Quantum Max Cut on a tetrakis hexahedron, with weights

On 14 qubits, hᵢⱼ = (1 − SWAPᵢⱼ)/2 projects on a singlet. Bound the top eigenvalue λ of Σ w hᵢⱼ over the 36 edges:
w = 3 on 1–4, 2–13, 3–10, 5–9, 7–8, 11–14
w = 2 on the path 1–2–…–5, 1–7, 2–4, 2–7, 2–12, 4–6, 4–10, 5–10, 6–7, 6–9, 7–13, 7–14, 8–9, 8–14, 9–10, 9–11, 9–14, 10–11, 10–12, 12–14, 13–14
w = 1 on 1–6, 3–12, 5–6, 6–8, 11–12, 12–13

Bounds are rounded outwards (lower ones down, upper ones up). Percentages come from the printed bounds, and the share of λ that the matching achieves is rounded down.

Any state's score bounds λ from below. A maximum cut, {1,2,5,6,8,10,14} | {3,4,7,9,11,12,13}, misses 1–2, 1–6, 3–4, 3–12, 5–6, 5–10, 6–8, 7–13, 8–14, 9–11, 11–12, 12–13, and scores 54/2 as a product state. Singlets on the matching 1–4, 2–13, 3–10, 5–9, 7–8, 11–14 leave 1/4 on the other edges, and score 18 + 54/4 = 31.5.

From above, a star of d edges has Σh ≤ (d+1)/2, so the positive parts of 2⟨h⟩ − 1 form a fractional matching. Its dual, yᵢ + yⱼ ≥ w with y = 2 on {2,4,7,9,10,14} and 1 on {1,3,5,8,11,13} (0 elsewhere), gives λ ≤ (72 + 18)/2 = 45.

Squares of Hermitian operators are nonnegative, and expand by h² = h and {hᵢⱼ, hᵢₖ} = (hᵢⱼ + hᵢₖ − hⱼₖ)/2. Images are under the 6 symmetries generated by (1 3 5 11 8 13)(2 4 10 9 14 7)(6 12).
  (5 − (h₁,₂ + h₂,₇) − 2(h₂,₃ + h₂,₁₂) − 3h₂,₁₃)² = 25 − 5(h₁,₂ + h₂,₇) − 9(h₂,₃ + h₂,₁₂) − 12h₂,₁₃ − (h₁,₃ + h₁,₁₂ + h₃,₇ + h₇,₁₂) − 0.5h₁,₇ − 1.5(h₁,₁₃ + h₇,₁₃) − 2h₃,₁₂ − 3(h₃,₁₃ + h₁₂,₁₃), weight 3, 6 images
  (9 − 2h₁,₂ − 3h₂,₃ − (h₂,₄ + h₂,₇) − 4h₂,₁₂ − 5h₂,₁₃)² ≤ 81 − 18h₁,₂ − 25.5h₂,₃ − 9.5(h₂,₄ + h₂,₇) − 32h₂,₁₂ − 37.5h₂,₁₃ − (h₁,₄ + h₁,₇) − 1.5h₃,₄ − 6h₃,₁₂ − 2.5h₇,₁₃ − 10h₁₂,₁₃ (non-edges dropped), weight 2, 6 images
  (10 − 2(h₁,₂ + h₂,₇) − 4(h₂,₃ + h₂,₁₂) − h₂,₄ − 5h₂,₁₃)² ≤ 100 − 20(h₁,₂ + h₂,₇) − 36(h₂,₃ + h₂,₁₂) − 10.5h₂,₄ − 42.5h₂,₁₃ − h₁,₄ − 2(h₁,₇ + h₃,₄) − 8h₃,₁₂ − 5h₇,₁₃ − 10h₁₂,₁₃ (non-edges dropped), weight 3, 6 images
  (3 − 2(h₁,₂ + h₁,₄ + h₂,₄))² = 9 − 6(h₁,₂ + h₁,₄ + h₂,₄), weight 9, 6 images
The weighted sum is ≥ 0, with constant 6×3×25 + 6×2×81 + 6×3×100 + 6×9×9 = 3708. Dropping non-edges, each coefficient of −h should reach 99w:
  1–2, 3–4, 5–10, 7–13, 8–14, 9–11: 2×3×5 + 3×1.5 + 2×18 + 2×2.5 + 2×1.5 + 3×20 + 3×2 + 9×6 = 198.5
  1–4, 2–13, 3–10, 5–9, 7–8, 11–14: 3×12 + 2×1 + 2×37.5 + 3×1 + 3×42.5 + 9×6 = 297.5
  1–6, 3–12, 5–6, 6–8, 11–12, 12–13: 3×3 + 3×2 + 2×10 + 2×6 + 3×10 + 3×8 = 101
  1–7, 2–3, 4–5, 8–9, 10–11, 13–14: 3×0.5 + 3×9 + 2×1 + 2×25.5 + 3×2 + 3×36 = 195.5, short by 2.5 each
  2–4, 2–7, 4–10, 7–14, 9–10, 9–14: 3×5 + 2×2×9.5 + 3×10.5 + 3×20 + 9×6 = 198.5
  2–12, 4–6, 6–7, 6–9, 10–12, 12–14: 3×9 + 2×32 + 3×36 = 199
Since h ≤ 1, λ ≤ (3708 + 15)/99 < 37.6061.

Diagonalization certifies 34.5996 ≤ λ ≤ 34.5997. Measured from the lower end, the stars are 30% off and these squares 8.7%. At level k of a hierarchy, a semidefinite program finds the best sum of squares of degree-k polynomials in Paulis or swaps:
  Pauli level 1 (17 moments): λ ≤ 47.7557, 38% off
  swap level 1 (528 moments, 0.2 s): λ ≤ 35.0982, 1.4% off
  Pauli level 2 (528 moments, 1 s): λ ≤ 34.9526, 1.0% off

Uncertified ⟨h⟩ at swap level 1 (in brackets, the top eigenstate), for one edge of each symmetry class: 0.40 (0.38) on 1–2, 0.72 (0.72) on 1–4, 0.11 (0.05) on 1–6, 0.54 (0.55) on 1–7, 0.27 (0.23) on 2–4, 0.60 (0.61) on 2–12.

Total spin 7 scores 0. For each lower total spin S, the top eigenvalue, and its bound from swap level 1 with ⟨hS²⟩ = S(S+1)⟨h⟩ imposed:
  S = 6, irrep [13,1], dimension 14 − 1 = 13: x/2 ≈ 9.386, where x² − 29x + 192 = 0; bound 9.434
  S = 5, irrep [12,2], dimension 91 − 14 = 77: 17.640; bound 18.090
  S = 4, irrep [11,3], dimension 364 − 91 = 273: 24.280; bound 24.979
  S = 3, irrep [10,4], dimension 1001 − 364 = 637: 29.380; bound 30.217
  S = 2, irrep [9,5], dimension 2002 − 1001 = 1001: 32.786; bound 33.694
  S = 1, irrep [8,6], dimension 3003 − 2002 = 1001: 34.600; bound 35.097
  S = 0, irrep [7,7], dimension 3432 − 3003 = 429: 33.875; bound 34.566
Only S = 1 has a bound reaching λ.

By the printed squares alone, the matching achieves 31.5/37.6061 ≥ 83.7% of λ.